Exactly solvable pieces for the spin-1 Heisenberg model on the square-hexagon-dodecagon lattice, J = (−1, 1, 1)

Spins 1 sit on the infinite square-hexagon-dodecagon lattice (4.6.12). Its 2D cell has twelve sites (A1 to A12), and A10(−1,1) is A10 shifted by (−1,1) cells. Each cell's 18 bonds form three symmetry classes:
class 1, J₁ = −1: A1–A4, A2–A3, A5–A6, A7–A9, A8–A11, A10–A12 (making dimers)
class 2, J₂ = 1: A1–A2, A3–A4, A5–A11, A6–A8, A7–A10, A9–A12 (making dimers)
class 3, J₃ = 1: A1–A5, A2–A10(−1,1), A3–A8(0,1), A4–A9, A6–A7, A11–A12(−1,0) (making dimers)
H = Σ J Sᵢ·Sⱼ counts each bond once, with ħ = 1. Bound the ground-state energy per site, e.

Decimal bounds are rounded outwards (lower ones down, upper ones up). Gaps and percentages come from the printed numbers.

Let cₖ be the mean of ⟨S·S⟩ over class k. The classes have 1/2, 1/2 and 1/2 bonds per site, so e = −(1/2)c₁ + (1/2)c₂ + (1/2)c₃. An operator inequality on a small piece, averaged over its symmetry copies, constrains c₁, c₂ and c₃ in any state. Minimizing e under such constraints gives a lower bound. A piece's sites are numbered as listed, and a sum of spins shares its letter with its quantum number.

Single bonds allow −2 ≤ c₁, c₂, c₃ ≤ 1, so e ≥ −5/2, with the optimum c = (1, −2, −2).

Stars.
(a) On the two-arm star {A1, A2, A5}, K = S₂+S₃ and T = S₁+K give S₁·K = (1/2)T(T+1) − (1/2)K(K+1) − 1, with minimum −3 at (K, T) = (2, 1) (next −2 at (1, 0), then −1 at (1, 1) and (2, 2)). Its bonds 1–2 (class 2) and 1–3 (class 3) give c₂ + c₃ ≥ −3, which the last optimum's −4 violates.
By c₁ ≤ 1 and (a), e = (1/2)(−c₁) + (1/2)(c₂ + c₃) ≥ −1/2 − 3/2 = −2, now at c = (1, −1, −2).

Complete multipartite pieces gain nothing, as c = (1, −1, −2) still satisfies the one inequality kept for these pieces: 2c₁ + 2c₂ ≥ −6, from equal weights on the square {A1, A3, A2, A4} (opposite corners first).

Trial states give upper bounds.
Point the spins in a plane, with A1 at 0°, A2 at 180°, A3 at 150°, A4 at 330°, A5 at 210°, A6 at 240°, A7 at 90°, A8 at 60°, A9 at 120°, A10 at 270°, A11 at 30°, A12 at 300°, and turn them by 120° and 240° per cell along the two axes. Then c₁ = cos 30°, c₂ = cos 180° and c₃ = cos 150°, so e ≤ −1.3660.
Put A2, A3, A7, A8, A9 and A11 down and A1, A4, A5, A6, A10 and A12 up in every cell. Then 0 of 6, 6 of 6 and 4 of 6 bonds are antiparallel, so c = (1, −1, −1/3) and e ≤ −7/6 < −1.1666.
On each antiparallel bond, with i up and j down, now apply exp(−2iθ SˣᵢSʸⱼ), and write s = sin θ, u = cos θ. These gates commute, and a partner of spin S shortens a site's mean spin by u^(2S). Summing 2S over a site's partners gives m = 2 (A1, A3, A5, A8) and 4 (A2, A4, A6, A7, A9, A10, A11, A12). With g = uᵐ⁻¹, a gated bond's ⟨S·S⟩ is multiplied by gᵢgⱼ + s(gᵢ + gⱼ), and any other's by u^(2S) for each partner that its ends don't share:
  c₁ = (2/3)u⁶ + (1/3)u⁸
  c₂ = −(2/3)u⁴ − (1/3)u⁶ − (2/3)su − (4/3)su³
  c₃ = (1/3)u⁴ − (2/3)u⁶ − (4/3)su³
At s = 0.22, c ≈ (0.8478, −1.3063, −0.5449) and e ≤ −1.3495.
Or isolate the bonds {A1, A2}, {A3, A4}, {A5, A11}, {A6, A8}, {A7, A10} and {A9, A12}, repeated in every cell. Rotation-averaged ground states make all other bonds vanish. So e ≤ (−6 × 2)/12 = −1.

Each row keeps the pieces above it, except in the last column. Gaps run from the exact fractions above to the −1.3660 of the coplanar state, relative to its magnitude.
pieces added | inequalities kept for these pieces (the strongest for each left side) | e ≥ | gap | e ≥ from these and single bonds
single bonds | 6 | −2.5000 | 83% | −2.5000
stars | 4 | −2.0000 | 46% | −2.0000
complete multipartite pieces | 1 | −2.0000 | 46% | −2.5000
Of the inequalities kept in all rows together, three aren't printed above, as no bound in the table needs them.

So −2.0000 ≤ e ≤ −1.3660. The coplanar state, with c ≈ (0.8660, −1, −0.8660), leaves slack 0.1340 in c₁ ≤ 1 and 1.1340 in (a). Multiplied by 1/2 and 1/2, that is 11% and 89% of the gap of 0.6340. With e ≤ −1.3660, single bonds and the lettered inequalities force c₁ ≥ −0.268; c₂ ≤ 0.268; c₃ ≤ 0.268.

Varying J₂ alone needs no new inequality. The bound is then a broken line:
J₂ | optimal c | e ≥
0 to 1 | (1, −1, −2) | −3/2 − (1/2)J₂
1 to 2 | (1, −2, −1) | −1 − J₂